Bose–Bose mixture on the trellis lattice at filling 1 + 1

Each site of the infinite trellis lattice (the 3.3.3.4.4 tiling, of ladders joined by zigzag bonds) holds any number of bosons a and b, with n = n_a + n_b. A site has 2 leg bonds, 1 rung bond and 2 zigzag bonds.
H = −Σ_leg K_ij − 2 Σ_rung K_ij − ½ Σ_zigzag K_ij + Σ u_i, with K_ij = a_i†a_j + b_i†b_j + h.c. and u = 4n_a(n_a − 1) + 8n_b(n_b − 1) + 4n_a n_b.
Bound e, the lowest energy per site at mean density ⟨n_a⟩ = 1 and ⟨n_b⟩ = 1.

Bounds and percentage ranges are rounded outwards (lower ends down, upper ends up). Gaps and other percentages come from the printed numbers.

Anderson's bound writes H as a sum of overlapping cluster Hamiltonians h, each at least its lowest level. A chemical potential handles the density: replacing u by v = u − 2.3n_a − 4.3n_b shifts e by −6.6. Each h conserves N = Σ n, so small N can be diagonalized (levels at or near the minimum are rounded down, to certified floors). For the tail of large N, h is bounded by a sum of one-site floors, since ±K_ij ≤ n_i + n_j, and minimizing over the composition gives u ≥ (7/2)n² − 4n_a − 8n_b. Of the coefficients of n_a and n_b, the lower is used for n.
A leg bond has h = −K₁₂ + 0.2(v₁ + v₂). On |ab, ab⟩, |a², b²⟩, |ab², a⟩, |a²b, b⟩, |a²b², 0⟩ (symmetrized) it is [−1.04, 0, −2, −2, 0; 0, 2.16, −√2, −√2, 0; −2, −√2, 2.16, 0, −√2; −2, −√2, 0, 0.56, −√2; 0, 0, −√2, −√2, 5.36]. For N = 0…8 the lowest levels, with their (N_a, N_b), are 0, −1.86 (0, 1), −2.96 (1, 1), −3.375 (2, 1), −3.3776 (2, 2), −2.613 (3, 2), −1.08 (4, 2), 1.239 (5, 2), 4.173 (5, 3). For whole n the floor is 0.7n² − 3.46n ≥ 3n − 14.8 on each end, so h ≥ 3N − 29.6, which is at least −2.6 from N = 9 on.
A rung bond has 2 times the h of a leg bond.
A zigzag bond has 1/2 times the h of a leg bond.
So e ≥ 6.6 − 3.3776 + 1/2 × (−6.7552) − 1.6888 ≥ −1.844.

Trial states bound e from above. The best Gutzwiller product of one-site states that was found has probabilities P(0), P(1), … ≈ 0.019, 0.242, 0.494, 0.212, 0.031, 0.002, <0.001, … with |⟨a⟩| = 0.92 and |⟨b⟩| = 0.79. From its unrounded amplitudes, on-site energy 8.084 and hopping −7.3978 give e ≤ 0.687. Products of clusters of 2 sites, holding all the rung bonds, give 0.508.

In the table, a cluster's bonds first have equal weights within a class, each with its share of its ends. Then each u, n_a, n_b and bond gets its own weight. The chemical potential is optimized for every entry. Sectors up to the listed N (lower for a row's smaller clusters) are certified one by one, on symmetric states, which hold the lowest level by Perron–Frobenius. An asterisk means that the tail's floor is reached, so a higher N could do better. Gaps from the reweighted bounds to 0.508 are relative to T = 7.40, the size of the hopping energy in the cluster product.
clusters | sites | N ≤ | states in the largest sector | e ≥ (equal) | e ≥ (reweighted) | gap | seconds
bonds | 2, 2, 2 | 18 | 50 | −1.844 | −1.844 | 32% | 4
pairs of adjacent bonds of one class + rung bonds | 3, 3, 2 | 17 | 1250 | −1.344 | −1.289 | 24% | 14
triangles + rung bonds | 3, 2 | 22 | 3060 | −1.349 | −1.294* | 24% | 20

Once averaged over the lattice's symmetries, a state has the same ⟨n⟩, ⟨u⟩ and ⟨K⟩ throughout each class, and reweighting exploits that. The optimum of the equally weighted pairs of adjacent bonds of one class + rung bonds has these uncertified averages:
part | averages | its best share of the class's u or K
α: 1 site of degree 2 | ⟨n⟩ = 2.00, ⟨u⟩ = 7.42 | 0.30
β: 2 sites of degree 1 | ⟨n⟩ = 2.00, ⟨u⟩ = 6.66 | 0.13
2 leg bonds α–β | ⟨K⟩ = 3.22 | 1.00
γ: 1 site of degree 2 | ⟨n⟩ = 2.00, ⟨u⟩ = 7.42 | 0.15
δ: 2 sites of degree 1 | ⟨n⟩ = 2.00, ⟨u⟩ = 6.66 | 0.06
2 zigzag bonds γ–δ | ⟨K⟩ = 3.22 | 1.00
ε: 2 sites of degree 1 | ⟨n⟩ = 2.00, ⟨u⟩ = 6.76 | 0.36
1 rung bond ε–ε | ⟨K⟩ = 3.44 | 1.00
After reweighting, ⟨u⟩ = 6.96 on sites, ⟨K⟩ = 3.16 on leg bonds, ⟨K⟩ = 3.16 on zigzag bonds and ⟨K⟩ = 3.52 on rung bonds. Leaving the weights of n or of u unoptimized gives −1.329 or −1.344. With all weights free, also making equivalent sites agree on every P(n) up to n = 5 gives −1.275. Thus −1.275 ≤ e ≤ 0.508, and the Gutzwiller bound is too high by 2.4% to 27% of T.

With the hopping scaled by s, using reweighted bonds:
s | e ≥ | Gutzwiller e ≤
1/4 | 3.448 | 4.001
1/2 | 2.063 | 3.568
3/4 | 0.228 | 2.393
5/4 | −4.050 | −1.256
3/2 | −6.335 | −3.331
2 | −11.045 | −7.710
As e is concave in s, the true hopping energy at s = 1 is at least (−11.045 − 0.508)/1 = −11.553 and at most (0.508 − 3.448)/0.75 = −3.92.